Delsarte–Yudin bounds for 10 pure states on ℂP⁴ with the frame potential (1 − r²)³

N = 10 pure states of a system with 5 levels act as classical particles. Unit vectors x and y have the distance r = √(1 − |⟨x,y⟩|²). The energy E sums (1 − r²)³ over all 45 pairs, and E₀ is its minimum.

Bounds are rounded outwards (lower ones down, upper ones up). Gaps come from the printed bounds.

With t = |⟨x,y⟩|², a pair has f(t) = t³. The zonal polynomials of ℂP⁴ are P₁ = (5t − 1)/4, P₂ = (21t² − 12t + 1)/10, P₃ = (84t³ − 84t² + 21t − 1)/20, P₄ = (330t⁴ − 480t³ + 216t² − 32t + 1)/35, … By the addition theorem, each structure factor S_k = 1 + (1/5) Σ_pairs P_k(t) is a sum of squares. For h = Σ c_k P_k,
E = 50 c₀ − 5 h(1) + Σ_pairs (f − h) + 5 Σ_(k≥1) c_k S_k,
so E₀ ≥ 50 c₀ − 5 h(1) if h ≤ f and c₁, c₂, … ≥ 0.

Where should h touch f? The uniform moments are ⟨t^j⟩ = 1/5, 1/15, … If S₁ to S_m vanished, a particle's 9 partners would have Σ t^j = 10⟨t^j⟩ − 1 = 1, −1/3, … up to j = m. Rule m, the Gauss or Radau quadrature for these sums, puts w partners at each root t of a polynomial. As f's derivatives are nonnegative, its Hermite interpolant there is an h ≤ f. Each has c_k ≥ 0, and proves E₀ ≥ 5 Σ w f. The last column is the rule's own 1 + Σ w P_(m+1)(t), which no real configuration can make negative. All entries are calculated from the unrounded t and w.
m | polynomial | t (w) | f(t) | lower bound | S_(m+1)
1 | 9t − 1 | 1/9 (9) | 0.001372 | 0.0617283950 | 0.93
At m = 2, the rule has a root outside (0, 1). Rule 1 has S₃ = 1.2, S₄ = 0.87, S₅ = 1.1, S₆ = 0.99, S₇ = 0.99, and nothing negative up to k = 12, so by duality those degrees add nothing.

The best of 1000 numerical descents has, numerically, the same distances around every particle. Its pairs lie at t = 1/9 (×45), where f = 0.001372. Its verified energy gives 0.0617283950 ≤ E₀ ≤ 0.0617283951. Relative to the upper bound, the gap is under 10⁻⁵% at degree 1.

This configuration is thus optimal to the accuracy shown. Numerically it has S₁ = 0, S₂ = 0.933, S₃ = 1.19.